Local energies for the three-state quantum Potts model on a bow tie

The bonds ⟨ij⟩ are 1–2, 1–3, 2–3, 3–4, 3–5, 4–5. Each site has one of three colours. A bond with equal colours has energy J, and each change of one site's colour has amplitude −h. Enclose the lowest eigenvalue E₀ for
  (a) J = −3; h = 2
  (b) J = 3; h = 1

Bounds are rounded outwards (lower ones down, upper ones up). Percentages come from the rounded numbers as printed.

(a) No off-diagonal element is positive, so by Perron–Frobenius some ground state is nonnegative and has every symmetry. Up to the site permutations (1 4 2 5) and (1 2), and renaming the colours, the amplitudes (with their weights) are ψ₁ on AAAAA (3), ψ₂ on AAAAB (24), ψ₃ on AAABB (12), ψ₄ on AAABC (12), ψ₅ on AABAA (6), ψ₆ on AABAB (24), ψ₇ on AABAC (24), ψ₈ on AABBC (24), ψ₉ on AABCC (6), ψ₁₀ on ABAAB (24), ψ₁₁ on ABAAC (24), ψ₁₂ on ABABC (48), ψ₁₃ on ABCAB (12). The weight w counts the configurations that share an amplitude. H is symmetric for the squared norm Σ wψ², and ⟨H⟩ = Σ wψ(Hψ)/Σ wψ². On the amplitudes, H acts as
  (Hψ)₁ = −18ψ₁ − 16ψ₂ − 4ψ₅
  (Hψ)₂ = −2ψ₁ − 14ψ₂ − 2ψ₃ − 2ψ₄ − 2ψ₆ − 2ψ₇ − 4ψ₁₀ − 4ψ₁₁
  (Hψ)₃ = −4ψ₂ − 14ψ₃ − 4ψ₄ − 4ψ₆ − 4ψ₈ − 2ψ₉
  (Hψ)₄ = −4ψ₂ − 4ψ₃ − 9ψ₄ − 4ψ₈ − 8ψ₁₂
  (Hψ)₅ = −2ψ₁ − 8ψ₅ − 8ψ₆ − 8ψ₇
  (Hψ)₆ = −2ψ₂ − 2ψ₃ − 2ψ₅ − 6ψ₆ − 4ψ₇ − 2ψ₈ − 4ψ₁₀ − 4ψ₁₂
  (Hψ)₇ = −2ψ₂ − 2ψ₅ − 4ψ₆ − 3ψ₇ − 2ψ₈ − 2ψ₉ − 4ψ₁₂ − 4ψ₁₃
  (Hψ)₈ = −2ψ₃ − 2ψ₄ − 2ψ₆ − 2ψ₇ − 8ψ₈ − 2ψ₉ − 4ψ₁₁ − 4ψ₁₂
  (Hψ)₉ = −4ψ₃ − 8ψ₇ − 8ψ₈ − 6ψ₉
  (Hψ)₁₀ = −4ψ₂ − 4ψ₆ − 8ψ₁₀ − 4ψ₁₁ − 4ψ₁₂ − 2ψ₁₃
  (Hψ)₁₁ = −4ψ₂ − 4ψ₈ − 4ψ₁₀ − 6ψ₁₁ − 8ψ₁₂
  (Hψ)₁₂ = −2ψ₄ − 2ψ₆ − 2ψ₇ − 2ψ₈ − 2ψ₁₀ − 4ψ₁₁ − 7ψ₁₂ − 2ψ₁₃
  (Hψ)₁₃ = −8ψ₇ − 4ψ₁₀ − 8ψ₁₂
The row sums are −38, −32, −32, −29, −26, −26, −23, −26, −26, −26, −26, −23, −20, so E₀ ≥ −38 (Gershgorin).

For any positive ψ, the lowest level is a weighted average of the entry-by-entry ratios Hψ/ψ, as the overlap of ψ with that nonnegative ground state shows. So the least ratio is a lower bound (Barta), while ⟨H⟩ is an upper bound. ψ = (5, 3, 3, 3, 2, 2, 2, 2, 2, 2, 2, 2, 2) gives Hψ = (−146, −88, −86, −75, −58, −56, −48, −56, −56, −56, −56, −48, −40), with ratios of about −29.2, −29.33, −28.67, −25, −29, −28, −24, −28, −28, −28, −28, −24, −20. The least gives E₀ ≥ −88/3 ≥ −29.3334, and ⟨H⟩ = (−2190 − 6336 − 3096 − 2700 − 696 − 2688 − 2304 − 2688 − 672 − 2688 − 2688 − 4608 − 960)/(75 + 216 + 108 + 108 + 24 + 96 + 96 + 96 + 24 + 96 + 96 + 192 + 48) ≤ −26.9129.

ψ = (17, 9, 9, 7, 6, 5, 4, 5, 5, 5, 5, 4, 3) gives Hψ = (−474, −250, −240, −187, −154, −140, −110, −136, −138, −138, −138, −106, −84), with ratios of about −27.88, −27.78, −26.67, −26.71, −25.67, −28, −27.5, −27.2, −27.6, −27.6, −27.6, −26.5, −28. The least gives E₀ ≥ −28, and ⟨H⟩ = (−24174 − 54000 − 25920 − 15708 − 5544 − 16800 − 10560 − 16320 − 4140 − 16560 − 16560 − 20352 − 3024)/(867 + 1944 + 972 + 588 + 216 + 600 + 384 + 600 + 150 + 600 + 600 + 768 + 108) = −8506/311 ≤ −27.3504.

Hence −28 ≤ E₀ ≤ −27.3504, a gap of 6.9% of the trial energy's depth below the best unsymmetrized configuration (at −18). Numerically (uncertified) E₀ ≈ −27.3749, so the lower bound has 96% of the slack.

(b) Now
  (Hψ)₁ = 18ψ₁ − 8ψ₂ − 2ψ₅
  (Hψ)₂ = −ψ₁ + 11ψ₂ − ψ₃ − ψ₄ − ψ₆ − ψ₇ − 2ψ₁₀ − 2ψ₁₁
  (Hψ)₃ = −2ψ₂ + 11ψ₃ − 2ψ₄ − 2ψ₆ − 2ψ₈ − ψ₉
  (Hψ)₄ = −2ψ₂ − 2ψ₃ + 9ψ₄ − 2ψ₈ − 4ψ₁₂
  (Hψ)₅ = −ψ₁ + 5ψ₅ − 4ψ₆ − 4ψ₇
  (Hψ)₆ = −ψ₂ − ψ₃ − ψ₅ + 6ψ₆ − 2ψ₇ − ψ₈ − 2ψ₁₀ − 2ψ₁₂
  (Hψ)₇ = −ψ₂ − ψ₅ − 2ψ₆ + 3ψ₇ − ψ₈ − ψ₉ − 2ψ₁₂ − 2ψ₁₃
  (Hψ)₈ = −ψ₃ − ψ₄ − ψ₆ − ψ₇ + 5ψ₈ − ψ₉ − 2ψ₁₁ − 2ψ₁₂
  (Hψ)₉ = −2ψ₃ − 4ψ₇ − 4ψ₈ + 6ψ₉
  (Hψ)₁₀ = −2ψ₂ − 2ψ₆ + 5ψ₁₀ − 2ψ₁₁ − 2ψ₁₂ − ψ₁₃
  (Hψ)₁₁ = −2ψ₂ − 2ψ₈ − 2ψ₁₀ + 6ψ₁₁ − 4ψ₁₂
  (Hψ)₁₂ = −ψ₄ − ψ₆ − ψ₇ − ψ₈ − ψ₁₀ − 2ψ₁₁ + ψ₁₂ − ψ₁₃
  (Hψ)₁₃ = −4ψ₇ − 2ψ₁₀ − 4ψ₁₂
The row sums are 8, 2, 2, −1, −4, −4, −7, −4, −4, −4, −4, −7, −10, so E₀ ≥ −10.

ψ = (1, 1, 1, 2, 2, 2, 3, 2, 2, 2, 2, 3, 5) gives Hψ = (6, −6, −5, −2, −11, −10, −18, −10, −10, −11, −10, −17, −28), with ratios of about 6, −6, −5, −1, −5.5, −5, −6, −5, −5, −5.5, −5, −5.67, −5.6. The least gives E₀ ≥ −6, and ⟨H⟩ = (18 − 144 − 60 − 48 − 132 − 480 − 1296 − 480 − 120 − 528 − 480 − 2448 − 1680)/(3 + 24 + 12 + 48 + 24 + 96 + 216 + 96 + 24 + 96 + 96 + 432 + 300) = −2626/489 ≤ −5.3701.

ψ = (3, 4, 4, 6, 8, 8, 12, 7, 8, 8, 7, 11, 19) gives Hψ = (6, −19, −14, −20, −43, −37, −67, −39, −36, −39, −40, −63, −108), with ratios of about 2, −4.75, −3.5, −3.33, −5.375, −4.625, −5.58, −5.57, −4.5, −4.875, −5.71, −5.73, −5.68. The least gives E₀ ≥ −63/11 ≥ −5.7273, and ⟨H⟩ = (54 − 1824 − 672 − 1440 − 2064 − 7104 − 19296 − 6552 − 1728 − 7488 − 6720 − 33264 − 24624)/(27 + 384 + 192 + 432 + 384 + 1536 + 3456 + 1176 + 384 + 1536 + 1176 + 5808 + 4332) ≤ −5.4133.

Hence −5.7273 ≤ E₀ ≤ −5.4133, a gap of 5.8% of the trial energy's depth below the best unsymmetrized configuration (at 0). Numerically E₀ ≈ −5.4442, so the lower bound has 90% of the slack.